Weighted cluster bounds for the site-dependent Hubbard model on the chain at n = 1

Spin-½ electrons move on an infinite one-dimensional lattice with sites A and B in each cell. Each cell's bonds, with the far end's cell offset in brackets, are A–B, B–A(1). Each site has two bonds.

  H = −Σ_bonds t T_ij + Σ_sites (U/2) q_i²,

with T_ij = Σ_σ (c†_iσ c_jσ + h.c.) and q_i = n_i − 1. Here t = 1; U = 12 on A; U = 0 on B. There is n = 1 electron per site, and e is the ground-state energy per site. How well do clusters of 2 to 8 sites, and stars, bound e from below?

Bounds are rounded outwards (lower ones down, upper ones up), and levels are rounded down unless marked “about”. Unless stated otherwise, gaps and percentages come from the printed numbers.

Single bonds. Sharing each site's terms equally among its bonds writes H as a sum of two-site operators h.
  2 per cell (1 = A, 2 = B): h = −T_12 + 3 q_1². Its covalent and even ionic singlets form [[0, −2], [−2, 3]]. With N = 0 to 4 electrons the lowest levels are 3, 1.5 − 0.5√13 ≥ −0.3028, −1, 1.5 − 0.5√13 ≥ −0.3028 and 3.
The minima add, so e ≥ 2 × (−1)/2 = −1.0000.

Stars. Give each site its own terms and half of each of its bonds. Its neighbours then enter through a single orbital 2, with hopping ½√(Σt²).
  A: Σt² = 2 × 1², so h = −√0.5 T_12 + 6 q_1², with lowest levels 6, 3 − 0.5√38 ≥ −0.0823, 3 − √11 ≥ −0.3167, 3 − 0.5√38 ≥ −0.0823 and 6 for N = 0 to 4.
  B: Σt² = 2 × 1², so h = −√0.5 T_12, with lowest levels 0, −0.5√2 ≥ −0.7072, −√2 ≥ −1.4143, −0.5√2 ≥ −0.7072 and 0 for N = 0 to 4.
So e ≥ [−0.3167 − 1.4143]/2 = −0.8655.

Upper bounds come from trial states. Uncorrelated sites, filled at random so as to minimize just the on-site terms, have energy 0. A Hartree–Fock state (local spins up to 0.45, hardly any net spin) gives e ≤ −0.3240. Matrix-product states of bond dimension 16, 40 and 100 give e ≤ −0.4805, −0.4839 and −0.4845. A gap is the distance from a lower bound to −0.4845, relative to the energy 0.4845 gained over the uncorrelated sites.

Anderson's clusters. Averaging a ground state over the lattice's symmetries keeps its energy and gives equivalent terms equal means. So if a cluster operator h has the same total coefficient, for each type of term, as one cell of H, then 2e = ⟨h⟩, which is at least the lowest level λ of h over all sectors of particle number and Sᶻ. Particle–hole symmetry makes a chemical potential unnecessary. A cluster's means refer to the lowest state of h, or to a mixture if there are several. The table gives the lower bound on e when each total is shared equally, and when the shares are optimized. Sites are named by position, so B1 is site B of cell 1.
row | sites | bonds | largest sector | equal weights | optimized | gap | seconds
(a) | A0 B0 A1 | 2 | 9 | −0.7195 | −0.7195 | 49% | <0.1
(b) | A0 B0 A1 B1 | 3 | 36 | −0.6389 | −0.5616 | 16% | 0.1
(c) | A0 B0 A1 B1 A2 | 4 | 100 | −0.6145 | −0.5483 | 13% | 0.1
(d) | A0 B0 A1 B1 A2 B2 | 5 | 400 | −0.5754 | −0.5213 | 7.6% | 0.6
(e) | A0 B0 A1 B1 A2 B2 A3 | 6 | 1225 | −0.5751 | −0.5163 | 6.6% | 0.9
(f) | A0 B0 A1 B1 A2 B2 A3 B3 | 7 | 4900 | −0.5489 | −0.5061 | 4.5% | 31
Optimized, (c) with 5 sites beats every equal-weight row.

Number the sites as listed, from 1. Row (b) has bonds 12 23 34. Its optimized weights round to
  h = −T_23 − T_34 + 6 q_3².
With 0, 1, 2, … electrons the lowest levels are about 6.00, −0.32, −1.123, −1.123, −1.123, −1.123, −1.123, −0.32, 6.00. The proved minimum gives e ≥ −1.1232/2 = −0.5616.

Row (c) has bonds 12 23 34 45. Its optimized weights round to
  h = −0.32(T_12 + T_45)/2 − 1.68(T_23 + T_34)/2 + 0.81(q_1² + q_5²)/2 + 5.19 q_3².
The levels are about 6.00, 0.55, −0.19, −0.64, −1.02, −1.097, −1.02, −0.64, −0.19, 0.55, 6.00. The proved minimum gives e ≥ −1.0966/2 = −0.5483.

Row (d) has bonds 12 23 34 45 56. Its optimized weights round to
  h = −0.02 T_12 − 0.42 T_23 − 0.61 T_34 − 0.58 T_45 − 0.37 T_56 + 0.06 q_1² + 3.08 q_3² + 2.86 q_5².
The levels are about 6.00, 2.71, −0.28, −0.77, −0.97, −1.036, −1.043, −1.036, −0.97, −0.77, −0.28, 2.71, 6.00. The proved minimum gives e ≥ −1.0427/2 ≥ −0.5214. A separate certificate, not shown, has less rounded coefficients, and its own minimum over all particle numbers gives −0.5213.

Row (e) has bonds 12 23 34 45 56 67. In its certificate, h is the sum over rows of the coefficient times the average of the operators.
operators | equal share | mean at equal shares (uncertified) | optimized coefficient, rounded
T_ij, total −2:
  T_12, T_67 | 1/3 | 0.97 | −0.13
  T_23, T_56 | 1/3 | 0.93 | −0.78
  T_34, T_45 | 1/3 | 0.96 | −1.09
q_i² on A, total 6:
  q_1², q_7² | 1/2 | 0.09 | 0.31
  q_3², q_5² | 1/2 | 0.16 | 5.69
The levels are about 6.00, 2.91, −0.003, −0.46, −0.71, −0.87, −1.005, −1.033, −1.005, −0.87, −0.71, −0.46, −0.003, 2.91, 6.00. The proved minimum gives e ≥ −1.0326/2 = −0.5163. Equal weights let ⟨q_3²⟩ exceed ⟨q_1²⟩ by 0.07, and the optimum brings both to about 0.12.

Reweighting (e) gains 0.0588, or 65% of its gap at equal weights. By the unrounded bounds of separate runs, reweighting only q_i² gives 16% of that gain and only T_ij gives under 1%.

The gap 0.0318 of (e) splits among the terms of H by the difference of their uncertified means:
term | coefficient per site | mean in the bound | in the best trial state | part of the gap
T_ij | −1 | 0.885 | 0.838 | 0.047
q_i² on A | 3 | 0.123 | 0.118 | −0.015

Result: −0.5061 ≤ e ≤ −0.4845, a gap of 4.5%. The lower bound comes from row (f), by a separate certificate that is not shown. The best mean-field energy found, −0.3240, is too high by 0.1605 to 0.1821.